Two-sided bounds on the π ionization energies of biuret

Biuret, C₂H₅N₃O₂, has the SMILES NC(=O)NC(N)=O, whose order numbers its heavy atoms. It is held planar, with these (y, z) in Å: N1 (−0.80, 2.09), C2 (0.04, 1.01), O3 (1.26, 1.13), N4 (−0.62, −0.22), C5 (−0.07, −1.52), N6 (1.28, −1.58), O7 (−0.83, −2.48), H on N1 (−1.80, 2.04), H on N1 (−0.36, 3.00), H on N6 (1.71, −2.49), H on N6 (1.83, −0.72). The other hydrogens lie on the outer bisectors, with N–H = 1.01 Å. Ĥ is the Coulomb Hamiltonian of 10 π electrons (44 more are frozen) in 7 orbitals: π₁² π₂² π₃² π₄² π₅² of Hartree–Fock (RHF) in cc-pVDZ, and the 2 virtual π combinations closest to the STO-3G space. Its rounded integrals define a finite-basis problem, not the continuum one. Energies are in eV, with totals counted from E(RHF) = −391.821 Eh. The Fock levels are π₁ −17.44, π₂ −15.54 (24% on C5), π₃ −11.95 (54% on N1), π₄ −11.76 (57% on N4), π₅ −11.03 (49% on N6), π₆ 6.86 (40% on C2) and π₇ 9.34 (38% on C5). Percentages are uncertified weights of orbitals on atoms and, below, of vectors in excitations i → a of the RHF determinant (only the largest are listed).

ψ is the lowest of 196 ¹A′ states (in Cs). Bound the vertical ionization energies I₁ ≤ I₂ ≤ …, counted within each symmetry, to ²A″ states of C₂H₅N₃O₂⁺ in the same orbitals, with trial spaces of up to n + 1 holes and n particles (1h, 2h1p, …) and sharp floors under higher levels. Bounds are rounded outwards. Widths are taken from the printed bounds; other table entries, intermediate steps and diagnostics use unrounded values.

As exceptions, the intervals for I + ε and comparisons between bounds come from the printed numbers. In the tables, the Ritz value θ₁ is an upper bound, and so is rounded up.

A converged Temple bound fixes ψ's energy at −0.9330. Counted from there, Ritz values θ_j are upper bounds on I_j. Let W be the Gram matrix of their residuals, with W₁₁ = σ₁². Let β_m be level m + 1, rounded down after an untimed diagonalization and proved by a Cholesky factorization, so that I_(m+1) ≥ β_m. If θ_m < β_m, the eigenvalues of the m×m matrix θ_j δ_jk − W_jk/√((β_m − θ_j)(β_m − θ_k)) are lower bounds on I₁ to I_m (Lehmann; Temple for m = 1).

²A″ has 490 states, beginning with 86% π₅ hole, 81% π₄ hole, 84% π₃ hole and 80% π₂ hole, and β₁ = 10.63, β₂ = 10.92 and β₃ = 14.16. The bare π₅ hole has θ = 11.027 + 0.933, and 43% of its variance is from 2h1p terms; its largest part is 11% π₁ π₂ π₅ → π₆ π₇. At 4h3p, θ₁ = 9.999, θ₂ = 10.655, W₁₁ = 0.7135, W₂₂ = 1.156 and |W₁₂| = 0.03244. Temple gives I₁ ≥ 9.999 − 0.7135/(10.63 − 9.999) ≈ 8.86. For m = 2 the diagonal is 9.999 − 0.7135/0.921 = 9.22 and 10.655 − 1.156/0.265 = 6.29, and the coupling 0.03244/√(0.921×0.265) = 0.0657, so I₁ ≥ 6.28 and I₂ ≥ 9.22.
space | size | ms | θ₁ | σ₁ | I₁ ≥ (m = 1) | I₁ ≥ (m = 2) | I₁ ≥ (m = 3) | I₂ without β₁ | I₃ without β₂
1h | 5 | 0.8 | 11.96 | 6.30 | – | – | −18.36 | [−15.96, 12.70] | [−6.03, 12.89]
2h1p | 55 | 0.9 | 10.91 | 5.21 | – | – | −2.21 | [−0.40, 11.74] | [2.58, 11.96]
3h2p | 225 | 2 | 10.06 | 1.72 | 4.90 | −4.34 | 9.30 | [9.80, 10.71] | [10.04, 11.00]
4h3p | 415 | 7 | 10.00 | 0.845 | 8.86 | 6.28 | 9.82 | [10.32, 10.66] | [10.66, 10.94]
At 3h2p, m = 3 is 6.8 times as tight as Temple. At 4h3p, m = 2 is 3.3 times looser than Temple.

The best bounds, including those from β, compare with Koopmans' theorem (ε is the Fock level, as rounded) as follows, for the distinct tabulated levels enclosed to within 2 eV:
state | largest part | I | width/I | Koopmans' −ε | I + ε
1 ²A″ | 86% π₅ hole | [9.82, 10.00] | 1.8% | 11.03 | [−1.21, −1.03]
2 ²A″ | 81% π₄ hole | [10.63, 10.66] | 0.28% | 11.76 | [−1.13, −1.10]
3 ²A″ | 84% π₃ hole | [10.92, 10.94] | 0.18% | 11.95 | [−1.03, −1.01]